Spectral gap of a quantum graph with twelve vertices and twelve wires

The wires are AC, AF, BD, BI, CF, DJ, EH, EK of length 1; AB, CE, DG, FL of length 2. The Hamiltonian is −d²/dx², with ψ continuous and outgoing slopes that add up to zero at each vertex, so λ₁ = 0. Bound the gap λ₂. Does deleting a wire raise it or lower it?

Bounds are rounded outwards (lower ones down, upper ones up). Percentages and ratios come from the printed bounds.

Cutting AB, BD, BI, CE, DG, DJ, EH, EK or FL disconnects the graph, so rearrangement compares it only with an interval of the same length 16 (Nicaise): λ₂ ≥ π²/256 ≥ 0.0385.

From above, take ψ linear on each wire, with A = −2, B = 7, C = −5, D = 10, E = −9, F = −4, G = 12, H = −10, I = 7, J = 10, K = −10, L = −5.

wire | ℓ | ∫ψ′² | ∫ψ | ∫ψ²
AB | 2 | 81/2 | 5 | 26
AC | 1 | 9 | −7/2 | 13
AF | 1 | 4 | −3 | 28/3
BD | 1 | 9 | 17/2 | 73
BI | 1 | 0 | 7 | 49
CE | 2 | 8 | −14 | 302/3
CF | 1 | 1 | −9/2 | 61/3
DG | 2 | 2 | 22 | 728/3
DJ | 1 | 0 | 10 | 100
EH | 1 | 1 | −19/2 | 271/3
EK | 1 | 1 | −19/2 | 271/3
FL | 2 | 1/2 | −9 | 122/3
all | 16 | 76 | −1/2 | 2566/3

With its mean removed, λ₂ ≤ 76/(2566/3 − (−1/2)²/16) = 14592/164221 ≤ 0.08886.

On all such functions, ∫ψ′² − 0.087∫ψ² has the diagonal (2.384, 2.384, 2.384, 2.384, 2.384, 2.384, 0.442, 0.971, 0.971, 0.971, 0.971, 0.442) and the off-diagonals −1.0145 for ℓ = 1 and −0.529 for ℓ = 2. Of its pivots 2.38, 2.27, 1.93, 1.92, 2.24, 0.723, 0.293, 0.464, 0.248, −0.567, 0.053, 0.00017, one is negative, so these functions' gap exceeds 0.087. The rest of a general ψ vanishes at the vertices, adds its energy without a cross term, and costs at least π²/4. By Cauchy–Schwarz, 1/λ₂ ≤ 1/0.087 + 4/π², so λ₂ ≥ 0.08403. Dividing the wires into equal elements, the same two arguments give:

length | nodes | lower | upper | width/upper | time
1 | 16 | 0.08538 | 0.08614 | 0.88% | 2 ms
1/2 | 32 | 0.08549 | 0.08568 | 0.22% | 3 ms
1/4 | 64 | 0.085514 | 0.085562 | 0.056% | 7 ms
1/8 | 128 | 0.085521 | 0.085533 | 0.014% | 20 ms

On a wire of length ℓ, a solution of energy k² is fixed by its end values, which allows an exact count. The number of levels below k² is Σ⌊kℓ/π⌋ plus the number of negative Gaussian pivots of the vertex matrix with diagonal Σ cot kℓ and off-diagonals −1/sin kℓ.

Here every kℓ is below π, so only the pivots count.

k | pivots, A to L | count
0.29244 | 8.15, 7.75, 6.60, 6.58, 7.65, 2.47, 1.00, 1.59, 0.848, −1.95, 0.183, 0.00028 | 1
0.29245 | 8.15, 7.75, 6.60, 6.58, 7.65, 2.47, 1.00, 1.59, 0.848, −1.95, 0.183, −0.00051 | 2

The count alone gives 0.0855211 ≤ λ₂ ≤ 0.0855271, and its lower bound is 2.2 times the first one.

Deleting a wire removes both a connection and some length. The same count is repeated for each wire that lies on a loop.

deleted | trial ψ at its vertices | new λ₂ ≥ | new λ₂ ≤ | change of midpoint
AC | −2, −5 | 0.068333 | 0.068334 | −20%
AF | −2, −4 | 0.075814 | 0.075815 | −11%
CF | −5, −4 | 0.084879 | 0.084880 | −0.75%

Among these, the largest fall is 20%, for AC.